Temple's bound by hand for the lowest S level of (K⁻, π⁻, ¹²C)

Particle 1 is a kaon of mass 3.537, 2 is a pion of mass 1, and 3 is a ¹²C nucleus of mass 80.07, idealized as nonrelativistic point charges in continuous space. With ħ, e and the pion's mass set to 1,
H = p₁²/7.074 + p₂²/2 + p₃²/160.14 − 6/r₁ − 6/r₂ + 1/r₁₂,
where r₁ and r₂ are measured from particle 3 and p₃ = −p₁ − p₂.
The S sector has L = 0 and even parity. Its continuum starts at E∞ = −60.97260540…, the 1s energy of (K⁻, ¹²C), whose reduced mass is about 3.387. Enclose its lowest level E₁ with a single exponential, relative to the binding energy B = E∞ − E₁.

Bounds are rounded outwards (lower ones down, upper ones up). Gaps and the final percentages come from the printed numbers.

Removing the recoil. Particle 3's kinetic energy and a share of particle 1's attraction form a hydrogenic problem, so p₃²/160.14 − 0.254/r₁ ≥ −80.07 × 0.254²/2. That leaves an atom with a fixed centre:
H ≥ H′ = p₁²/7.074 + p₂²/2 − 5.746/r₁ − 6/r₂ + 1/r₁₂ − 2.58289…

The next level. Removing the positive term 1/r₁₂ lowers the first levels to −78.972… (1s1s) and −65.472… (1s2s), so, rounding down, E₂ ≥ −65.48. With no level in between, (H − E₁)(H + 65.48) ≥ 0, which is Temple's E₁ ≥ ⟨H⟩ − σ²/(−65.48 − ⟨H⟩) for a state with ⟨H⟩ < −65.48 and variance σ².

An uncorrelated function. Take φ = exp(−20.3r₁ − 5.4r₂), with θᵢ the angle at particle i:
Hφ/φ ≈ −75.58957 − 0.0071447/r₁ − 0.53256/r₂ + 1/r₁₂ − 1.3691 cos θ₃.
Here ⟨1/r₁⟩ = 20.3, ⟨1/r₂⟩ = 5.4, ⟨1/r₁₂⟩ ≈ 4.9733 and ⟨cos θ₃⟩ = 0, so ⟨H⟩ ≈ −75.58957 − 0.14504 − 2.87582 + 4.97330 = −73.63713, which rounds up to −73.637. Also ⟨1/r₁₂²⟩ ≈ 45.077, ⟨1/r₁²⟩ = 824.18, ⟨1/(r₁r₁₂)⟩ ≈ 104.78, ⟨1/r₂²⟩ = 58.32, ⟨1/(r₂r₁₂)⟩ ≈ 41.226, ⟨cos² θ₃⟩ = 1/3 and ⟨cos θ₃/r₁₂⟩ ≈ 0.70791. The covariances of 1/r₁, 1/r₂, 1/r₁₂ and cos θ₃ are
[412.1, 0, 3.822, 0; 0, 29.16, 14.37, 0; 3.822, 14.37, 20.34, 0.7079; 0, 0, 0.7079, 0.3333].
Weighted by the coefficients in Hφ/φ, the diagonal gives 0.021 + 8.270 + 20.340 + 0.625 and the cross terms −17.299, so σ² ≈ 11.96. Subtracting 11.96/8.157 gives −75.104 ≤ E₁ ≤ −73.637.

A correlated function. Take φ = exp(−20.3r₁ − 5.6r₂ + 0.35r₁₂):
Hφ/φ ≈ −76.78188 − 0.00714472/r₁ − 0.330061/r₂ + 0.551046/r₁₂ + 2.00876 cos θ₁ + 1.96 cos θ₂ − 1.41976 cos θ₃.
Here ⟨1/r₁⟩ ≈ 20.2108, ⟨1/r₂⟩ ≈ 5.27658, ⟨1/r₁₂⟩ ≈ 4.82469, ⟨cos θ₁⟩ = 10992/43121, ⟨cos θ₂⟩ = 39846/43121 and ⟨cos θ₃⟩ = −687/43121, so ⟨H⟩ ≈ −76.78188 − 0.14440 − 1.74159 + 2.65863 + 0.51205 + 1.81114 + 0.02262 = −73.66343, which rounds up to −73.663. The covariances of 1/r₁, 1/r₂, 1/r₁₂, cos θ₁, cos θ₂ and cos θ₃ are
[410, −0.238, 3.80, −1.62, 0.679, 0.101; −0.238, 28.2, 13.8, 0.679, −0.494, 0.00853; 3.80, 13.8, 19.0, −0.106, −0.384, 0.679; −1.62, 0.679, −0.106, 0.314, −0.0189, −0.289; 0.679, −0.494, −0.384, −0.0189, 0.0321, −0.0244; 0.101, 0.00853, 0.679, −0.289, −0.0244, 0.332].
Weighted by the coefficients in Hφ/φ, the diagonal gives 0.021 + 3.072 + 5.769 + 1.267 + 0.123 + 0.669 and the cross terms −5.766, so σ² ≈ 5.16. Subtracting 5.16/8.183 gives −74.294 ≤ E₁ ≤ −73.663.

For scale, a separate calculation with 91 Hylleraas terms gives −73.69778 ≤ E₁ ≤ −73.69757, whose upper end gives B ≈ 12.7. These are several choices of exp(−αr₁ − βr₂ + γr₁₂), some tuned on a coarse grid:
choice | α, β, γ | E₁ ≤ | σ² | E₁ ≥ | gap/B
hydrogenic | 20.3242…, 5.9259…, 0 | −73.360 | 21.9 | −76.14 | 0.22
tuned for ⟨H⟩ at γ = 0 | 20.3, 5.2, 0 | −73.672 | 12.49 | −75.197 | 0.12
tuned for Temple at γ = 0 | 20.3, 5.4, 0 | −73.637 | 11.96 | −75.104 | 0.12
tuned for ⟨H⟩ | 20.3, 5.2, 0.1 | −73.680 | 10.17 | −74.921 | 0.098
tuned for Temple | 20.3, 5.6, 0.35 | −73.663 | 5.16 | −74.294 | 0.050
exact cusps | 20.3242…, 5.9259…, 0.7795… | −73.598 | 11.12 | −74.968 | 0.11

One more term, ψ = (1 + t f) exp(−20.3r₁ − 5.6r₂ + 0.35r₁₂), with t chosen for the lower bound:
f | t | E₁ ≤ | σ² | E₁ ≥ | gap/B
r₁₂² | −0.31 | −73.6235 | 4.614 | −74.191 | 0.045
r₁r₂ cos θ₃ | 1 | −73.6798 | 3.34 | −74.088 | 0.032
(r₁ − r₂)² | 0.12 | −73.671 | 4.891 | −74.269 | 0.047
r₂² | 0.58 | −73.655 | 4.84 | −74.248 | 0.047
The table leaves out f = r₁₂, r₁r₂, r₁, r₂ and (r₁₂ − r₂), each of which removes under 3% of the lower bound's error. For f = r₁r₂ cos θ₃, in Lehmann's form, E₁ ≥ −65.48 + ‖(H + 65.48)ψ‖²/⟨ψ|H + 65.48|ψ⟩ ≈ −65.48 − (72.12 − 3.094t + 1.502t²)/(8.183 + 0.02852t − 0.01751t²), which at t = 1 is at least −74.088.

Measured from −73.69757, that function's upper bound is 0.14% of B higher and its lower bound 3.1% lower, against 42% without repulsion.